Diamagnetism and the Landau bound combined

(a) A particle in the plane has H = Π² + V, where Π = p − A and ħ = 2m = 1. The field curl A is B = r² + 2, and V = r⁴. Enclose its lowest energy E₀ over all angular momenta.
(b) As in (a), with B = 2r² + 2.
(c) As in (a), with B = 4r² + 2.

Bounds are rounded outwards (lower ones down, upper ones up). Gaps and percentages come from the rounded numbers as printed.

(a) As [Π₁, Π₂] = iB, Π² − B is a square. By the diamagnetic inequality also Π² ≥ div W − W² for any radial field W, with div W = W′ + W/r. Mixing them in shares θ and 1 − θ gives H ≥ U = V + θB + (1 − θ)(div W − W²).

θ = 1 has U = r⁴ + r² + 2, and so E₀ ≥ 2.

θ = 0 with W = r²/4 + 9r/8 has
  U = r⁴ + (−r⁴/16 − 9r³/16 − 81r²/64 + 3r/4 + 9/4) = 15r⁴/16 − 9r³/16 − 81r²/64 + 3r/4 + 9/4
  U − 33/16 = 15r⁴/16 − 9r³/16 − 81r²/64 + 3r/4 + 3/16 = r(r − 1)²(15r/16 + 21/16) + (27/64)(r − 2/3)² ≥ 0
so E₀ ≥ 33/16 > 2.06.

θ = 2/3 with W = r²/2 + 2r has
  U = r⁴ + (2/3)(r² + 2) + (1/3)(−r⁴/4 − 2r³ − 4r² + 3r/2 + 4) = 11r⁴/12 − 2r³/3 − 2r²/3 + r/2 + 8/3
  U − 8/3 = 11r⁴/12 − 2r³/3 − 2r²/3 + r/2 = r(r − 3/4)²(11r/12 + 5/24) + (1/2)r(r − 7/8)² + r²/192 ≥ 0
so E₀ ≥ 8/3 > 2.66.

Upper bound. Take A azimuthal, of size r³/4 + r. Radial states see the potential r⁶/16 + 3r⁴/2 + r². The state ψ = e^(−ar²/2) has ⟨rⁿ⁺²⟩/⟨rⁿ⟩ = (n + 2)/(2a), and kinetic energy a. So ⟨H⟩ = a + 3/(8a³) + 3/a² + 1/a, which has a minimum near a = 2.05, and a = 2 gives E₀ ≤ 2 + 3/64 + 3/4 + 1/2 = 211/64 < 3.30.

So 2.66 ≤ E₀ ≤ 3.30, a gap of 23% of ⟨Π²⟩ (2.79). Numerically (uncertified) E₀ ≈ 3.263. On the same scale the lower bounds 2.00, 2.06 and 2.66 miss it by 45%, 43% and 22%, and the upper by 1.3%.

(b) θ = 1 has U = r⁴ + 2r² + 2, and so E₀ ≥ 2.

θ = 0 with W = r²/5 + 6r/5 has
  U = r⁴ + (−r⁴/25 − 12r³/25 − 36r²/25 + 3r/5 + 12/5) = 24r⁴/25 − 12r³/25 − 36r²/25 + 3r/5 + 12/5
  U − 2 = 24r⁴/25 − 12r³/25 − 36r²/25 + 3r/5 + 2/5 = (r − 1)²(24r²/25 + 7r/5 + 2/5) + r³/25 ≥ 0
so E₀ ≥ 2.

θ = 2/3 with W = 2r²/3 + 7r/3 has
  U = r⁴ + (2/3)(2r² + 2) + (1/3)(−4r⁴/9 − 28r³/9 − 49r²/9 + 2r + 14/3) = 23r⁴/27 − 28r³/27 − 13r²/27 + 2r/3 + 26/9
  U − 26/9 = 23r⁴/27 − 28r³/27 − 13r²/27 + 2r/3 = r(r − 1)²(23r/27 + 2/3) ≥ 0
so E₀ ≥ 26/9 > 2.88.

Upper bound. Take A azimuthal, of size r³/2 + r. Radial states see the potential r⁶/4 + 2r⁴ + r². The state ψ = e^(−ar²/2) has ⟨rⁿ⁺²⟩/⟨rⁿ⟩ = (n + 2)/(2a), and kinetic energy a. So ⟨H⟩ = a + 3/(2a³) + 4/a² + 1/a, which has a minimum near a = 2.31, and a = 5/2 gives E₀ ≤ 5/2 + 12/125 + 16/25 + 2/5 = 909/250 < 3.64.

So 2.88 ≤ E₀ ≤ 3.64, a gap of 24% of ⟨Π²⟩ (3.19). Numerically (uncertified) E₀ ≈ 3.567. On the same scale the lower bounds 2.00, 2.00 and 2.88 miss it by 49%, 49% and 22%, and the upper by 2.3%.

(c) θ = 1 has U = r⁴ + 4r² + 2, and so E₀ ≥ 2.

θ = 0 with W = r²/2 + r has
  U = r⁴ + (−r⁴/4 − r³ − r² + 3r/2 + 2) = 3r⁴/4 − r³ − r² + 3r/2 + 2
  U − 2 = 3r⁴/4 − r³ − r² + 3r/2 = (3/4)r²(r − 3/2)² + (5/4)r(r − 43/40)² + 71r/1280 ≥ 0
so E₀ ≥ 2.

θ = 2/3 with W = 3r has
  U = r⁴ + (2/3)(4r² + 2) + (1/3)(6 − 9r²) = r⁴ − r²/3 + 10/3
  U − 119/36 = r⁴ − r²/3 + 1/36 = (r² − 1/6)² ≥ 0
so E₀ ≥ 119/36 > 3.30.

Upper bound. Take A azimuthal, of size r³ + r. Radial states see the potential r⁶ + 3r⁴ + r². The state ψ = e^(−ar²/2) has ⟨rⁿ⁺²⟩/⟨rⁿ⟩ = (n + 2)/(2a), and kinetic energy a. So ⟨H⟩ = a + 6/a³ + 6/a² + 1/a, which has a minimum near a = 2.77, and a = 3 gives E₀ ≤ 3 + 2/9 + 2/3 + 1/3 = 38/9 < 4.23.

So 3.30 ≤ E₀ ≤ 4.23, a gap of 24% of ⟨Π²⟩ (3.86). Numerically (uncertified) E₀ ≈ 4.118. On the same scale the lower bounds 2.00, 2.00 and 3.30 miss it by 55%, 55% and 21%, and the upper by 2.9%.